Covering a molecule with small reduced density matrices: 10 electrons in 8 orbitals of the cation O=CC=[OH+]

The cation C₂H₃O₂⁺ (SMILES O=CC=[OH+], with its heavy atoms numbered from the left). It lies in the xy plane. Bond lengths in Å: O1–C2 1.19; C2–C3 1.53; C3–O4 1.23. We keep 10 electrons in 8 localized RHF/6-31G orbitals, and freeze the other 20. Filled in the mean field: 1 = σ(C2–C3), 2 = sp(O1), 3 = πz(C3–O4), 4 = πz(O1–C2), 5 = p(O1). Empty: 6 = πz*(C3–O4), 7 = πz*(O1–C2), 8 = σ*(C2–C3).

H = Σ h_pq E_pq + ½ Σ (pq|rs)(E_pq E_rs − δ_qr E_ps), where E_pq = a_p†a_q + b_p†b_q, and a and b annihilate up and down electrons. Our bounds are for this finite model, defined by these rounded integrals, with h_pq = h_qp, (pq|rs) = (qp|rs) = (rs|pq) and all others zero. Repulsion integrals under 15 were replaced by their mean field. All energies are in millihartree.
h11 = −4339, h22 = −5188, h33 = −3248, h44 = −4538, h55 = −4900, h66 = −3225, h77 = −4217, h88 = −3527, h12 = 20, h15 = 120, h18 = −196, h28 = −18, h34 = 50, h36 = −208, h37 = 125, h46 = 144, h47 = −532, h58 = −183, h67 = 153
(11|11) = 708, (11|22) = 262, (11|33) = 331, (11|44) = 371, (11|55) = 302, (11|66) = 476, (11|77) = 409, (11|88) = 632, (22|22) = 896, (22|33) = 152, (22|44) = 543, (22|55) = 727, (22|66) = 197, (22|77) = 537, (22|88) = 302, (33|33) = 650, (33|44) = 192, (33|55) = 168, (33|66) = 481, (33|77) = 201, (33|88) = 320, (44|44) = 536, (44|55) = 546, (44|66) = 253, (44|77) = 541, (44|88) = 401, (55|55) = 764, (55|66) = 220, (55|77) = 533, (55|88) = 344, (66|66) = 565, (66|77) = 263, (66|88) = 446, (77|77) = 574, (77|88) = 444, (88|88) = 622
(14|14) = 17, (16|16) = 36, (17|17) = 21, (18|18) = 152, (24|24) = 57, (25|25) = 108, (27|27) = 64, (36|36) = 125, (45|45) = 23, (46|46) = 17, (47|47) = 176, (57|57) = 18, (58|58) = 28, (68|68) = 25, (78|78) = 22
(11|18) = −18, (11|34) = 18, (11|36) = 84, (11|46) = 24, (11|47) = −96, (11|58) = −52, (11|67) = 17, (22|18) = 45, (22|28) = 18, (22|34) = −28, (22|36) = 27, (22|37) = −29, (22|46) = −55, (22|47) = 217, (22|58) = 96, (22|67) = −30, (33|18) = −65, (33|36) = −129, (33|37) = 26, (33|46) = 35, (33|47) = −29, (33|58) = −24, (44|15) = −16, (44|18) = 75, (44|34) = −16, (44|36) = 35, (44|37) = −20, (44|46) = −47, (44|47) = 64, (44|58) = 30, (55|18) = 52, (55|34) = −24, (55|36) = 30, (55|37) = −26, (55|46) = −52, (55|47) = 171, (55|58) = 87, (55|67) = −23, (66|15) = 19, (66|18) = −108, (66|34) = 20, (66|36) = 40, (66|37) = 16, (66|46) = 48, (66|47) = −38, (66|58) = −36, (77|15) = −16, (77|18) = 96, (77|36) = 35, (77|37) = −19, (77|46) = −47, (77|47) = 28, (77|58) = 23, (88|18) = 19, (88|36) = 71, (88|47) = −88, (88|58) = −44, (88|67) = 21
(13|16) = 16, (14|17) = −18, (14|78) = −16, (15|18) = −24, (16|68) = −28, (17|78) = 20, (18|36) = −26, (18|46) = −31, (18|47) = −34, (24|27) = 58, (25|28) = 27, (45|57) = 18, (46|47) = −15, (47|58) = 54, (47|67) = −29

We want to raise a lower bound on the energy E of the lowest singlet by treating small clusters of orbitals exactly. Which clusters should they be, and how much does it matter that they agree where they overlap? The variational 2-RDM (two-electron reduced density matrix) lower bound, or bootstrap, is a semidefinite program. Its unknowns are the one- and two-body moments (expectation values), and it minimizes ⟨H⟩ under conditions that the true state meets. The moments that it finds, the minimizer, need not be those of any state. They can be taken real, and averaged over spin rotations and the changes of orbitals' signs that leave H unchanged. We start with the sum rules ⟨N⟩ = 10, ⟨E_pq N⟩ = 10⟨E_pq⟩ and ⟨S²⟩ = 0, and with ⟨O†O⟩ ≥ 0 for every O that removes two electrons (the P condition), adds two (Q) or moves one (G). At each step we try several further conditions, and keep the cheapest that gains at least three quarters as much as the best.

For orbital 1, say, α1 = a1†a1, β1 = b1†b1, α1′ = 1 − α1, n1 = E11, m1 = 2 − n1, S1 is its spin, and z1, s1 and d1 project on zero, single and double occupation. A configuration lists the number of electrons in each orbital. The upper bound comes from a trial state, here the lowest singlet eigenvector, at −26989.175. Its main configurations, with their weights rounded down, are 22222000 91.9%, 22202020 3.9%, 22022200 1.5%, 02222002 0.52%, 22211011 0.44%, 22202110 0.35%. Numbers are computed in floating point unless they are called proved. Proved bounds are rounded outwards. Unproved energies and gains can be off by 1 in their last digit, as we round them so that they add up. Working uses the printed numbers, an expectation value given without working uses the unrounded moments, and a 0 may be a small number rounded.

Step 1. P, Q and G give −26999.116, which leaves a gap of 9.941. We show a few of the moments, rounded, in units of 10⁻⁴. We mostly pick ones that differ a lot from the trial state's, or that a test below depends on.
moment | meaning | trial state | minimizer
d8 | σ*(C2–C3) doubly occupied | 60 | 85
z1 | σ(C2–C3) empty | 63 | 106
m1n7 | holes in σ(C2–C3) times electrons in πz*(O1–C2) | 27 | 374
n6n7 | electrons in πz*(C3–O4) times electrons in πz*(O1–C2) | 71 | 482
S5·S8 | spin correlation of p(O1) and σ*(C2–C3) | −41 | −88
E81² | a pair from σ(C2–C3) to σ*(C2–C3) | −1494 | −1700
E74E85 | electrons from πz(O1–C2) to πz*(O1–C2) and from p(O1) to σ*(C2–C3) | −1293 | −1978
Against the trial state, the minimizer changes the terms of H that move no electrons by +17.36. Among the others, it saves most on moving two electrons from πz(O1–C2) and p(O1) to πz*(O1–C2) and σ*(C2–C3) (−7.39), then a pair from σ(C2–C3) to σ*(C2–C3) (−3.13), then two electrons from σ(C2–C3) and πz(O1–C2) to πz*(C3–O4) and σ*(C2–C3) (−2.44).
With K = n6 + n7 + n8 electrons excited, ⟨K(K − 1)⟩/⟨K⟩ would be 1 for double excitations alone. It is 1.04 in the trial state and 1.92 in the minimizer, whose excitations come in larger bunches.

Erdahl's T1 condition is ⟨O†O + OO†⟩ ≥ 0 for any sum O of products of three annihilators. The three-body terms cancel. T2 is like T1, but for products of a creator followed by two annihilators. The negative eigenvalues of the whole T1 matrix, over spin orbitals, add up to −2586 in those units, with most weight on products of the orbitals 178 (10%), 168 (8%), 158 (5%) and 148 (5%). Those of T2 add up to −14460, led by 4†18 (3%), 4†17 (3%), 3†16 (2%) and 7†48 (2%).

To find the numbered tests, we scan thousands of simple inequalities at the minimizer, and pick a few that it breaks, favouring short ones with a large estimated gain.

(1) The spin of σ*(C2–C3) can't pair fully with σ(C2–C3) and p(O1) at once. They have spin j ≤ 1, and its product with a spin ½ is at least −(j + 1)/2. So S8·(S1 + S5) ≥ −s8.
⟨s8 + S1·S8 + S5·S8⟩ = 95 + (−33) + (−88) = −26, which is impossible. The trial state gives 22.9.

(2) An odd number of electrons in p(O1) leaves a net spin. With Y = m5 − 1 and T = 2 S1 + S5 + 2 S8, Y + 2Tz is odd, so its square is at least 1, and averaging over rotations gives 3Y² + 4T² ≥ 3.
⟨Y²⟩ = ⟨1 − m5 + 2 z5⟩ = 10000 − 225 + 2(12) = 9799
⟨T²⟩ = ⟨3 s1 + ¾ s5 + 3 s8 + 4 S1·S5 + 8 S1·S8 + 4 S5·S8⟩ = 3(31) + ¾(200) + 3(95) + 4(32) + 8(−33) + 4(−88) = 40
⟨3Y² + 4T² − 3⟩ = 3(9799) + 4(40) − 30000 = −443, which is impossible. The trial state gives 22.

We can ask that a few orbitals have a positive reduced density matrix, with only the electron numbers and spins that the other orbitals can complete. Its higher moments are new unknowns, shared with any other condition on those orbitals.
A condition's cost is its number of Lagrange multipliers: one for an equation or inequality, and r(r + 1)/2 for each spin block with r rows, which makes 6304 for P, Q and G. Its least eigenvalue is that of its matrix at the current minimizer, in the moments' units, with a row for each distinct product of operators. Its gain is the rise in the bound when we add it and solve again. A density matrix has a row for each allowed state. Higher moments are chosen to make the least eigenvalue as large as possible, even where kept conditions share them.
We rank the small sets of orbitals by an estimate of their gain, and try the leading ones and a few others.
condition | cost | least eigenvalue | gain
density matrix of {1,3,8} | 105 | −3.8 | 0.858
density matrix of {1,5,8} | 105 | −3.7 | 2.121
density matrix of {1,6,8} | 105 | −3.4 | 1.222
density matrix of {3,4,8} | 105 | −0.98 | 0.014
We keep the density matrix of {1,5,8}, and the gap falls to 7.820.

T2′ extends T2 by letting each of its two squares add its own single annihilators, on any of the same orbitals, to O. Braces limit O to some orbitals. Doublet or quartet limits O to that spin. Occupation probabilities are only the diagonal of a density matrix: each pattern of up and down electrons on the orbitals gets a nonnegative probability. Three-positivity is ⟨O†O⟩ ≥ 0 for every O with terms of degree one and three, with the three-body moments as new unknowns.
How much of that density matrix was needed? Each of these follows from it, and is tried in its place.
condition | cost | least eigenvalue | gain | part of its gain
occupation probabilities of {1,5,8} | 36 | −0.79 | 0.749 | 35%
T1 on {1,5,8} | 37 | −33 | 1.005 | 47%
quartet T2 on {1,5,8} | 45 | −26 | 1.095 | 52%
density matrices of {1,5}, {1,8} and {5,8} | 45 | −14 | 0.387 | 18%
T2′ on {1,5,8} | 606 | −50 | 1.816 | 86%
T1 on {1,5,8} plus T2′ on {1,5,8} | 643 | – | 1.966 | 93%
three-positivity on {1,5,8} | 1094 | −44 | 2.067 | 97%

Step 2.
moment | meaning | trial state | minimizer
m1n6 | holes in σ(C2–C3) times electrons in πz*(C3–O4) | 55 | 404
m1n7 | holes in σ(C2–C3) times electrons in πz*(O1–C2) | 27 | 408
E63² | a pair from πz(C3–O4) to πz*(C3–O4) | −2504 | −2589
E74E85 | electrons from πz(O1–C2) to πz*(O1–C2) and from p(O1) to σ*(C2–C3) | −1293 | −1534
E81E64 | electrons from σ(C2–C3) to σ*(C2–C3) and from πz(O1–C2) to πz*(C3–O4) | 771 | 1323
⟨K(K − 1)⟩/⟨K⟩ is 1.94, against 1.04 in the trial state.

(3) This tests the amplitude for moving a pair from πz(C3–O4) to πz*(C3–O4) with the T1 operators u = a1a6b6 and v = a1a3b3, writing (u,v) for ⟨u†v + vu†⟩.
(u,u) = ⟨α1α6β6 + α1′α6′β6′⟩ = ⟨½ m1 + d6 − ½ m1n6⟩ = ½(267) + 209 − ½(404) = 140.5
(v,v) = ⟨α1α3β3 + α1′α3′β3′⟩ = ⟨1 − ½ m1 − m3 + z3 + ½ m1m3⟩ = 10000 − ½(267) − 420 + 176 + ½(285) = 9765
(u,v) = ⟨a6†b6†b3a3⟩ = ⟨½ E63²⟩ = ½(−2589) = −1294.5
For O = 8u + v, (O,O) = 64(140.5) + 9765 + 16(−1294.5) = −1955, which is impossible. The trial state gives 4079.

An independent density matrix keeps its higher moments to itself, which matters only if it has two or more orbitals in common with another.
condition | cost | least eigenvalue | gain if independent | gain
density matrix of {1,3,6} | 105 | −5.6 | – | 0.515
density matrix of {1,3,8} | 105 | −4.0 | 0.459 | 0.618
density matrix of {1,6,8} | 105 | −2.7 | 0.769 | 0.938
density matrix of {1,7,8} | 105 | −3.3 | 0.303 | 0.423
We keep the density matrix of {1,6,8}, and the gap falls to 6.882.

Step 3.
moment | meaning | trial state | minimizer
m1m4 | holes in σ(C2–C3) times holes in πz(O1–C2) | 41 | 309
m1n7 | holes in σ(C2–C3) times electrons in πz*(O1–C2) | 27 | 400
n6n7 | electrons in πz*(C3–O4) times electrons in πz*(O1–C2) | 71 | 416
E74E85 | electrons from πz(O1–C2) to πz*(O1–C2) and from p(O1) to σ*(C2–C3) | −1293 | −1510
E81E64 | electrons from σ(C2–C3) to σ*(C2–C3) and from πz(O1–C2) to πz*(C3–O4) | 771 | 1335
⟨K(K − 1)⟩/⟨K⟩ is 1.81, against 1.04 in the trial state.

The negative eigenvalues of T1 add up to −1836, led by 178 (9%), 177 (7%), 348 (6%) and 136 (5%). Those of T2 add up to −10100, led by 4†17 (4%), 7†48 (3%), 4†18 (2%) and 7†47 (2%).

condition | cost | least eigenvalue | gain if independent | gain
density matrix of {1,3,6} | 105 | −2.0 | 0.300 | 0.428
density matrix of {1,3,8} | 105 | −0.16 | 0.003 | 0.013
density matrix of {3,6,7} | 105 | −4.0 | – | 0.384
density matrix of {4,5,6} | 105 | 0.39 | – | 0.000
density matrix of {4,6,7} | 105 | −1.9 | – | 0.426
The last addition has cut the gain of the density matrix of {1,3,8} from 0.618 to 0.013. We keep the density matrix of {1,3,6}, and the gap falls to 6.454.

Step 4.
moment | meaning | trial state | minimizer
m1m4 | holes in σ(C2–C3) times holes in πz(O1–C2) | 41 | 285
m1n7 | holes in σ(C2–C3) times electrons in πz*(O1–C2) | 27 | 349
n6n7 | electrons in πz*(C3–O4) times electrons in πz*(O1–C2) | 71 | 381
E74E85 | electrons from πz(O1–C2) to πz*(O1–C2) and from p(O1) to σ*(C2–C3) | −1293 | −1508
E81E64 | electrons from σ(C2–C3) to σ*(C2–C3) and from πz(O1–C2) to πz*(C3–O4) | 771 | 1249
Against the trial state, the minimizer changes the terms of H that move no electrons by +12.83. Among the others, it saves most on moving two electrons from σ(C2–C3) and πz(O1–C2) to πz*(C3–O4) and σ*(C2–C3) (−2.96), then two electrons from πz(O1–C2) and p(O1) to πz*(O1–C2) and σ*(C2–C3) (−2.32), then an electron from σ(C2–C3) to σ*(C2–C3) (−1.89).
⟨K(K − 1)⟩/⟨K⟩ is 1.66, against 1.04 in the trial state.

condition | cost | least eigenvalue | gain if independent | gain
density matrix of {1,2,8} | 105 | −0.17 | 0.006 | 0.008
density matrix of {3,4,6} | 105 | −2.5 | 0.220 | 0.224
density matrix of {3,6,7} | 105 | −4.2 | 0.356 | 0.366
density matrix of {4,6,7} | 105 | −1.9 | – | 0.430
We keep the density matrix of {4,6,7}, and the gap falls to 6.024.

Step 5.
moment | meaning | trial state | minimizer
m1m4 | holes in σ(C2–C3) times holes in πz(O1–C2) | 41 | 265
m1n7 | holes in σ(C2–C3) times electrons in πz*(O1–C2) | 27 | 335
n6n7 | electrons in πz*(C3–O4) times electrons in πz*(O1–C2) | 71 | 302
E81E64 | electrons from σ(C2–C3) to σ*(C2–C3) and from πz(O1–C2) to πz*(C3–O4) | 771 | 1229
E84E75 | electrons from πz(O1–C2) to σ*(C2–C3) and from p(O1) to πz*(O1–C2) | 680 | 917
⟨K(K − 1)⟩/⟨K⟩ is 1.54, against 1.04 in the trial state.

The negative eigenvalues of T1 add up to −1294, led by 178 (13%), 136 (7%), 177 (7%) and 478 (7%). Those of T2 add up to −6994, led by 4†17 (5%), 4†18 (4%), 7†48 (3%) and 7†47 (2%).

condition | cost | least eigenvalue | gain if independent | gain
density matrix of {1,3,7} | 105 | 0.37 | 0.000 | 0.000
density matrix of {1,4,8} | 105 | −1.2 | 0.052 | 0.057
density matrix of {3,4,6} | 105 | −2.2 | 0.125 | 0.296
density matrix of {3,6,7} | 105 | −1.8 | 0.179 | 0.348
We keep the density matrix of {3,6,7}, and the gap falls to 5.676.

These five additions cost 525. Leaving out each addition in turn would lose 1.656, 1.005, 0.374, 0.412 and 0.348. For comparison, P, Q and G would leave 4.229 with all of T1 at a cost of 15792, or 0.307 with all of T2′ at a cost of 164856.

For the conditions that we kept, the Lagrange multipliers write H as a constant plus terms with nonnegative expectation values (a sum-of-squares certificate, too long to print). Rounding them and the trial state, checking in exact arithmetic and rounding the result outwards proves −26994.852 ≤ E ≤ −26989.174.
Evaluating the certificate in the trial state shows where the remaining gap is, rounded so as to add up: 0.282 in P, 0.683 in Q, 3.067 in G, 0.527 in the density matrix of {1,5,8}, 0.279 in the density matrix of {1,6,8}, 0.113 in the density matrix of {1,3,6}, 0.419 in the density matrix of {4,6,7} and 0.306 in the density matrix of {3,6,7}.